Lowest level of a polyomino of 14 squares with free, repulsive and attractive walls

· · A · ·
B C D E F
· G H I J
K L M N ·

In the union of these 14 unit squares, a particle has the energy ∫|∇ψ|² + ∮αψ², so that ∂ψ/∂n + αψ = 0 on the boundary. Here α = −1 along the left of B, the bottom of B and the top of BC; α = 3 along the left of G, the top of EF and the right of FJ; and α = 0 (free, or Neumann) on every other wall. Bound the lowest eigenvalue λ, in the continuum, and decide its sign. How does λ respond to a change of one wall?

Bounds are rounded outwards (lower ones down, upper ones up). Gaps come from the printed numbers.

A constant ψ gives λ ≤ (3×5 − 1×4)/14 = 11/14. Along a straight run of squares, the energy per unit probability is at least the lowest level of an interval with the same length and end coefficients.

direction | runs | length | α at the ends | level ≥
along x | A | 1 | 0, 0 | 0
along x | BCDEF | 5 | −1, 3 | −1.000
along x | GHIJ | 4 | 3, 3 | 0.455
along x | KLMN | 4 | 0, 0 | 0
along y | ADHM | 4 | 0, 0 | 0
along y | B | 1 | −1, −1 | −2.383
along y | CGL | 3 | −1, 0 | −1.010
along y | EIN | 3 | 0, 3 | 0.222
along y | FJ | 2 | 0, 3 | 0.455
along y | K | 1 | 0, 0 | 0

No square's two runs are cheaper than B's, so slicing gives λ ≥ −3.383.

From above, try a piecewise bilinear ψ with these corner values:

 ·  ·  0  0  ·  ·
16  6  1  0  0  0
17  2  0  0  0  0
 0  0  0  0  0  0
 0  0  0  0  0  ·

Summed over A to N, ∫|∇ψ|² = (4 + 976 + 120 + 4 + 0 + 0 + 16 + 0 + 0 + 0 + 0 + 0 + 0 + 0)/6 = 560/3 and ∫ψ² = (4 + 4264 + 240 + 4 + 0 + 0 + 16 + 0 + 0 + 0 + 0 + 0 + 0 + 0)/36 = 1132/9. The integral of ψ² is 525 where α = −1 and 4/3 where α = 3. So λ ≤ −3009/1132 ≤ −2.658.

Hersch's method gives each shared edge its own number p, and adds p∫ψ² over that edge to the energy on one side and −p∫ψ² on the other, which changes nothing in total. Each square then separates into intervals with these Robin coefficients at their ends (α at walls), and λ is at least the lowest square's level. The table gives each interval's two coefficients and its ground state, with rounded constants and coordinates measured within the square, and adds up the exact levels, each rounded down.

square | x ends: ground state | y ends: ground state | level ≥
A | (0, 0): 1 | (−1.6, 0): cosh(1.71(1−y)) | −2.920
B | (−1, 1.6): sinh(0.917(1−x) + 0.65) | (−1, −1): cosh(1.54y − 0.77) | −0.841 − 2.383 = −3.224
C | (−1.6, 2.3): sinh(1.57(1−x) + 0.84) | (2.5, −1): sinh(0.822y + 0.34) | −2.480 − 0.677 = −3.157
D | (−2.3, 2.2): cosh(2.30(1−x) + 1.9) | (1, 1.6): cos(1.44y − 0.61) | −5.295 + 2.082 = −3.213
E | (−2.2, 2.1): cosh(2.20(1−x) + 1.9) | (0.2, 3): sin(1.31(1−y) + 0.41) | −4.846 + 1.717 = −3.129
F | (−2.1, 3): sinh(2.09(1−x) + 0.86) | (−0.1, 3): sin(1.12(1−y) + 0.36) | −4.362 + 1.262 = −3.100
G | (3, 1.5): sin(1.75x + 0.53) | (2, −2.5): cosh(2.50y + 1.1) | 3.065 − 6.269 = −3.204
H | (−1.5, 1.9): sinh(1.48(1−x) + 1.0) | (1.9, −1): sinh(0.882y + 0.50) | −2.194 − 0.778 = −2.972
I | (−1.9, 1.8): cosh(1.90(1−x) + 1.8) | (0.9, −0.2): cos(0.648y − 0.95) | −3.619 + 0.419 = −3.200
J | (−1.8, 3): sinh(1.77(1−x) + 0.68) | (0, 0.1): cos(0.311y) | −3.146 + 0.096 = −3.050
K | (0, −1.6): cosh(1.71x) | (0, 0): 1 | −2.920
L | (1.6, 0.1): cos(1.07x − 0.98) | (0, −2): cosh(2.07y) | 1.151 − 4.266 = −3.115
M | (−0.1, 1.2): cos(0.841x + 0.12) | (0, −1.9): cosh(1.97y) | 0.707 − 3.900 = −3.193
N | (−1.2, 0): cosh(1.37(1−x)) | (0, −0.9): cosh(1.12y) | −1.869 − 1.247 = −3.116

Hence λ ≥ −3.224, set by B. Subdividing tightens this. Each row below uses the optimal p on its grid for the lower bound, and Rayleigh–Ritz with piecewise biquadratic functions for the upper one. The best trial state's kinetic energy is 1.94. Graded parts grow as 1:3:5:… from both ends.

parts per side | numbers p | functions | lower | upper | gap/kinetic energy | time
1 | 18 | 77 | −3.219 | −3.109 | 5.7% | 6 ms
2 equal | 92 | 265 | −3.182 | −3.132 | 2.6% | 10 ms
4 graded | 408 | 977 | −3.157 | −3.142 | 0.77% | 30 ms
8 graded | 1712 | 3745 | −3.1486 | −3.1449 | 0.19% | 0.1 s
16 graded | 7008 | 14657 | −3.14617 | −3.14522 | 0.049% | 0.5 s

The attraction pulls λ below zero, which the bilinear trial state is the first to prove.

With a single wall changed, the same two methods give these enclosures of λ, for seven of the 14 walls.

wall | α | lower | upper
top of BC | −1 → 0 | −2.139 | −2.136
right of FJ | 3 → 0 | −3.147 | −3.145
bottom of B | −1 → 0 | −2.314 | −2.313
left of B | −1 → 0 | −1.483 | −1.479
top of EF | 3 → 0 | −3.147 | −3.145
left of G | 3 → 0 | −3.170 | −3.168
right of N | 0 → ∞ | −3.147 | −3.145